Lattice gas on the star lattice, with V₁, V₂ and W

The infinite star lattice has sites (0,−5), (−5,0), (5,0), (3,1), (1,3), (0,5), repeated with periods (4,4) and (−4,8), with metric R² = x² + xy + y². Each site has an occupation n = 0 or 1, and H = Σ V nᵢnⱼ + Σ W nᵢnⱼnₖ, counting each pair once, with couplings labelled by symmetry class. W acts on every image of the triangle (5,0), (3,1), (1,3) (2 per site).

class | R² | example | pairs per site
1 | 3 | (5,0) to (3,1) | 1
2 | 4 | (3,1) to (1,3) | 1/2

Bound the least energy per site E₀ at each density θ from 0 to 1, for (V₁, V₂, W) = (8, −1, −1), (6, 5, 1), (5, −1, 2), (20, 18, −5) and (4, 2, −1).

With spatial averages θ = ⟨n⟩, P = ⟨nᵢnⱼ⟩ and T = ⟨nᵢnⱼnₖ⟩, the energy per site is E = V₁P₁ + (1/2)V₂P₂ + 2WT. An inequality that holds in every state of a small cluster can be averaged over all the cluster's symmetry images. That makes it a linear constraint on these moments in any configuration, periodic or not. Below, a, b, c, … are the values on a cluster's sites, in order, and brackets give the classes of their pairs. Coexisting domains of two structures attain the chord between their points (θ, E). Kanamori's method proves a chord to be E₀ by writing E minus the chord as a sum of nonnegative terms.

For (8, −1, −1), E = 8P₁ − (1/2)P₂ − 2T. A search of periodic cells suggests these structures, with moments (θ, P₁, P₂, T):
I: the empty lattice; (0, 0, 0, 0); E = 0
II: particles only where x + y ≡ 0 mod 2 (6-site cell); (1/3, 0, 1/3, 0); E = −1/6
III: vacancies only where x + y ≡ 0 mod 2 (6-site cell); (2/3, 1/3, 2/3, 1/3); E = 5/3
IV: the full lattice; (1, 1, 1, 1); E = 11/2

On the pair a (3,1), b (1,3) [in class 2], L₁ = ⟨b(1−a)⟩ = θ − P₂ ≥ 0.
On the triangle a (5,0), b (3,1), c (1,3) [ab in class 1; abc in T], L₂ = ⟨ab(1−c)⟩ = P₁ − T ≥ 0.
Chord I–II is exact, as E + (1/2)θ = (1/2)L₁ + 2L₂ + 6P₁ ≥ 0.
On (4,−1), (5,0), (3,1) [all pairs in class 1], the integer N = a+b+c has ⟨N⟩ = 3θ and ⟨N²⟩ = 3θ + 6P₁, so (N−1)(N−2) ≥ 0 gives L₃ = 1 − 3θ + 3P₁ ≥ 0.
Chord II–III is exact, as E − ((11/2)θ − 2) = (1/2)L₁ + 2L₂ + 2L₃ ≥ 0.
On (5,0), (3,1) [in class 1], L₄ = ⟨(1−a)(1−b)⟩ = 1 − 2θ + P₁ ≥ 0.
Chord III–IV is exact, as E − ((23/2)θ − 6) = (1/2)L₁ + 2L₂ + 6L₄ ≥ 0.

So at chemical potential μ the ground state has θ = 1/3 for −1/2 < μ < 11/2 and θ = 2/3 for 11/2 < μ < 23/2. A linear program at fixed θ also bounds E₀, starting from the range that the one-site moment leaves each term alone (Fréchet's inequalities). The table gives its bound at the θ of II and III as larger clusters are admitted, and the worst gap there, relative to the 29/27 by which III beats a random arrangement with the same θ, which has E = 74/27.

θ | 1/3 | 2/3 | gap
each term alone (Fréchet) | −5/6 | 1 | 62%
plus L on ≤ 3 sites | −1/6 | 5/3 | 0

For (6, 5, 1), E = 6P₁ + (5/2)P₂ + 2T. The candidates are:
I: θ = 0, E = 0
V: particles only where x ≡ 3 mod 4 (6-site cell); (1/3, 0, 0, 0); E = 0
VI: particles only where 2x + y ≡ 4, 5 mod 6 (6-site cell); (1/2, 1/6, 0, 0); E = 1
VII: vacancies only at (3,−4), (−1,−3), (4,−3), (7,0), (3,1), (−4,3), (−3,4), (0,5), with periods (12,0), (0,12) (18-site cell); (5/9, 2/9, 1/9, 0); E = 29/18
VIII: vacancies only where x ≡ 1 mod 4 (6-site cell); (2/3, 1/3, 1/3, 1/6); E = 19/6
IX: vacancies only at (−1,−3), (4,−3), (7,0), (−4,3), (1,3), (1,8), with periods (8,8), (−8,16) (24-site cell); (3/4, 1/2, 1/2, 1/4); E = 19/4
IV: θ = 1, E = 21/2

Chord I–V is exact, as E = 6P₁ + (5/2)P₂ + 2T ≥ 0.
Chord V–VI is exact, as E − (6θ − 2) = 2L₃ + (5/2)P₂ + 2T ≥ 0.
On the sites of L₁, L₅ = ⟨(1−a)(1−b)⟩ = 1 − 2θ + P₂ ≥ 0.
Chord VI–VII is exact, as E − (11θ − 9/2) = 2L₃ + (5/2)L₅ + 2T ≥ 0.
On a (4,−1), b (5,0), c (3,1), d (1,3) [ab in class 1; cd in 2; acd, bcd in T], L₆ = ⟨abcd + (1−a)(1−b)(1−d) + d(1−a)(1−b)(1−c)⟩ = 1 − 2θ + P₁ − P₂ + 2T ≥ 0.
Chord VII–VIII is exact, as E − (14θ − 37/6) = (5/3)L₃ + (7/2)L₅ + L₆ ≥ 0.
Chord VIII–IX is exact, as E − (19θ − 19/2) = 5L₄ + (7/2)L₅ + L₆ ≥ 0.
On (5,0), (3,1), (1,3) [ab in 1; bc in 2; abc in T], L₇ = ⟨b(1−a)(1−c)⟩ = θ − P₁ − P₂ + T ≥ 0.
Chord IX–IV is exact, as E − (23θ − 25/2) = 8L₄ + (9/2)L₅ + 2L₇ ≥ 0.
So θ = 1/3 for 0 < μ < 6, θ = 1/2 for 6 < μ < 11, θ = 5/9 for 11 < μ < 14, θ = 2/3 for 14 < μ < 19 and θ = 3/4 for 19 < μ < 23. At θ = 1/2 the linear program's bound, with Fréchet's inequalities always kept, drops from 1 to 0 without L₃. No other single L matters there.

For (5, −1, 2), E = 5P₁ − (1/2)P₂ + 4T. The candidates are:
I: θ = 0, E = 0
II: θ = 1/3, E = −1/6
VII: θ = 5/9, E = 19/18
VIII: θ = 2/3, E = 13/6
IX: θ = 3/4, E = 13/4
IV: θ = 1, E = 17/2

Chord I–II is exact, as E + (1/2)θ = (1/2)L₁ + 5P₁ + 4T ≥ 0.
Chord II–VII is exact, as E − ((11/2)θ − 2) = (3/2)L₃ + (1/2)L₆ + 3T ≥ 0.
Chord VII–VIII is exact, as E − (10θ − 9/2) = L₃ + (3/2)L₅ + 2L₆ ≥ 0.
Chord VIII–IX is exact, as E − (13θ − 13/2) = 3L₄ + (3/2)L₅ + 2L₆ ≥ 0.
Chord IX–IV is exact, as E − (21θ − 25/2) = 9L₄ + (7/2)L₅ + 4L₇ ≥ 0.
So θ = 1/3 for −1/2 < μ < 11/2, θ = 5/9 for 11/2 < μ < 10, θ = 2/3 for 10 < μ < 13 and θ = 3/4 for 13 < μ < 21. At θ = 5/9 the linear program's bound drops from 19/18 to 13/18 without L₃ and 17/18 without L₆. No other single L matters there.

For (20, 18, −5), E = 20P₁ + 9P₂ − 10T. The candidates are:
I: θ = 0, E = 0
V: θ = 1/3, E = 0
VI: θ = 1/2, E = 10/3
VIII: θ = 2/3, E = 8
IV: θ = 1, E = 19

Chord I–V is exact, as E = 10L₂ + 10P₁ + 9P₂ ≥ 0.
On a (4,−1), b (5,0), c (3,1), d (1,3) [ab, ac, bc in 1; cd in 2; acd, bcd in T], L₈ = ⟨abc(1−d) + d(1−a)(1−b) + (1−a)(1−b)(1−c)(1−d)⟩ = 1 − 3θ + 3P₁ + P₂ − 2T ≥ 0.
Chord V–VI is exact, as E − (20θ − 20/3) = (5/3)L₃ + 5L₈ + 4P₂ ≥ 0.
Chord VI–VIII is exact, as E − (28θ − 32/3) = (5/3)L₃ + 4L₅ + 5L₈ ≥ 0.
Chord VIII–IV is exact, as E − (33θ − 14) = 5L₄ + 4L₅ + 5L₈ ≥ 0.
So θ = 1/3 for 0 < μ < 20, θ = 1/2 for 20 < μ < 28 and θ = 2/3 for 28 < μ < 33.

For (4, 2, −1), E = 4P₁ + P₂ − 2T. The candidates are:
I: θ = 0, E = 0
V: θ = 1/3, E = 0
VIII: θ = 2/3, E = 4/3
IV: θ = 1, E = 3

Chord I–V is exact, as E = 2L₂ + 2P₁ + P₂ ≥ 0.
Chord V–VIII is exact, as E − (4θ − 4/3) = (1/3)L₃ + L₈ ≥ 0.
Chord VIII–IV is exact, as E − (5θ − 2) = L₄ + L₈ ≥ 0.
So θ = 1/3 for 0 < μ < 4 and θ = 2/3 for 4 < μ < 5.

The searches whose results were kept took 0.4 s.